One proton and three neutrons in the 0h11/2 shell with a schematic force: bounds on the lowest T = 1 level

One proton and three neutrons occupy one j = 11/2 orbit, a finite basis of 24 states. In MeV,
H = n₀ − 2 n₂ + 3 n₃ − n₅ + 2 n₆ + 2 n₇ + 2 n₉ + 2 n₁₀ + n₁₁,
where n_J counts the pairs of angular momentum J = 0, …, 11 (isospin 1 for even J, 0 for odd). Bound E, the lowest of the 125 levels with isospin T = 1 and any total spin I.

After allowing for any numerical error, bounds are rounded outwards (lower ones down, upper ones up). Gaps and percentages come from the printed numbers.

⟨H⟩ depends only on the mean n_J ≥ 0, so minimizing it under any conditions that every state obeys bounds E from below. There are 4·3/2 = 6 pairs, so E ≥ 6·(−2) = −12. Written as a sum over pairs, T² fixes Y = n₀ + n₂ + n₄ + n₆ + n₈ + n₁₀ at T(T + 1)/2 + 3·4·2/8 = 4. These sum rules give −10.00, at n₂ = 4 and n₅ = 2.

The square of the rank-k multipole operator (k = 1, …, 11) can't be negative. Recoupled into pairs, it is G_k = 4 + 2 Σ R_k(J) n_J ≥ 0, with R_k(J) = −12(−1)^J{11/2 11/2 J; 11/2 11/2 k} (a 6j symbol). The isovector one (k ≥ 1) is G′_k = 12 + 2 (Σ_(J even) − 3 Σ_(J odd)) R_k(J) n_J ≥ 0. The SO(5) quasi-spin Casimir gives n₀ = [(4 − v)(26 − v)/4 + t(t + 1) − 2]/12 at seniority v and reduced isospin t. State counting allows (v, t) = (2, 1), (2, 0) and (4, 1), with n₀ = 1, 5/6 and 0, so n₀ ≤ 1.

Of these 23 inequalities the minimum violates three. Each step imposes the violated one that raises the bound most. Bounds come from the unrounded minima.
1. G₁ = 4 − (286 n₀ + 278 n₁ + 262 n₂ + 238 n₃ + 206 n₄ + 166 n₅ + 118 n₆ + 62 n₇ − 2 n₈ − 74 n₉ − 154 n₁₀ − 242 n₁₁)/143 is −5.65 there. Imposing G₁ ≥ 0 gives E ≥ −6.04, at n₂ = 4, n₅ = 1/51 and n₁₁ = 101/51. In its place, G₈ (which was −0.75) would give −9.26 and G₁₁ (which was −0.54) would give −9.66.
2. G′₁ = 12 − (286 n₀ − 834 n₁ + 262 n₂ − 714 n₃ + 206 n₄ − 498 n₅ + 118 n₆ − 186 n₇ − 2 n₈ + 222 n₉ − 154 n₁₀ + 726 n₁₁)/143 is −5.31 there. Imposing G′₁ ≥ 0 gives E ≥ −5.54, at n₂ ≈ 3.28, n₅ = 33/68, n₈ ≈ 0.720 and n₁₁ = 103/68. In its place, G₁₁ (which was −0.83) would give −5.59 and G₈ (which was −0.085) would give −5.96.
Now all 23 hold. The linear program's multipliers give a certificate, in which no term after the first is negative in this sector. Using Σ n_J = 6,
H = −3103/561 + (35/11) n₀ + (79/51) n₁ + (74/17) n₃ + (52/33) n₄ + (32/11) n₆ + (127/51) n₇ + (31/17) n₉ + (28/33) n₁₀ + (403/408) G₁ + (13/136) G′₁ + (32/187) (Y − 4) ≥ −3103/561.
Leaving out one group at a time, the linear program falls to −9.26 without the odd-rank G_k and to −5.59 without the G′_k, and can spare seniority or the even-rank G_k.

Trial states in this sector bound E from above. The best T = 1 vector in 158 determinants (20 ms), with n_J ≈ 0.003, 0.13, 1.67, 0.02, 0.60, 0.97, 0.05, 0.23, 0.83, 0.18, 0.85, 0.47, gives E ≤ −1.14. The best vector's excess of 4.40 MeV over −5.54 comes from the certificate's terms (multiplier times value in the unrounded state), led by (13/136)·10.9 for G′₁ (24%), (52/33)·0.601 for n₄ (22%), (28/33)·0.853 for n₁₀ (16%), (127/51)·0.227 for n₇ (13%) and (403/408)·0.336 for G₁ (8%).

For O of the form a†a†a† (T1) or a†a†a (T2), the three-body terms of O†O + OO† ≥ 0 cancel, which leaves 61 matrix conditions on the n_J, of size ≤ 12. Step 2 violates 14, above all T2 at rank 11/2 and isospin 1/2. That one implies −30 n₀ + 225 n₁ − 27 n₂ + 120 n₃ + 4 n₄ + 59 n₅ + 19 n₆ + 38 n₇ + 27 n₈ + 19 n₉ + 40 n₁₀ − 20 n₁₁ ≥ 0, where step 2 has −71, and this cut alone gives −5.06. With all 61, a minimum (uncertified) has n_J ≈ 0.00, 0.00, 2.07, 0.00, 0.26, 1.09, 0.00, 0.00, 1.67, 0.00, 0.00, 0.91.
conditions | E ≥ | gap | time
sum rules | −10.00 | 121% | <1 ms
linear program | −5.54 | 60% | 3 ms
+ T1 | −5.54 | 60% | 40 ms
+ T2 | −4.32 | 44% | 0.1 s
Gaps to the upper bound are shares of the 7.31 MeV of binding below 6.17, the mean energy of all T = 1 states. So −4.32 ≤ E ≤ −1.14 MeV, with the lower bound from the T2 row, whose own certificate isn't printed.

With one proton, other numbers of neutrons and the least isospin that each allows, the two lower bounds and the upper one are:
neutrons | levels | linear program | + T1, T2 | E ≤
1 | 6 | −1.00 | −1.00 | −0.99
2 | 36 | −3.46 | −3.46 | −1.49
3 | 125 | −5.54 | −4.32 | −1.14
4 | 285 | −6.00 | −4.03 | 1.78
5 | 462 | −5.88 | −1.68 | 4.99
The second difference E(2) + E(4) − 2E(3) is therefore between −5.21 and 8.93 MeV. Its sign is left open.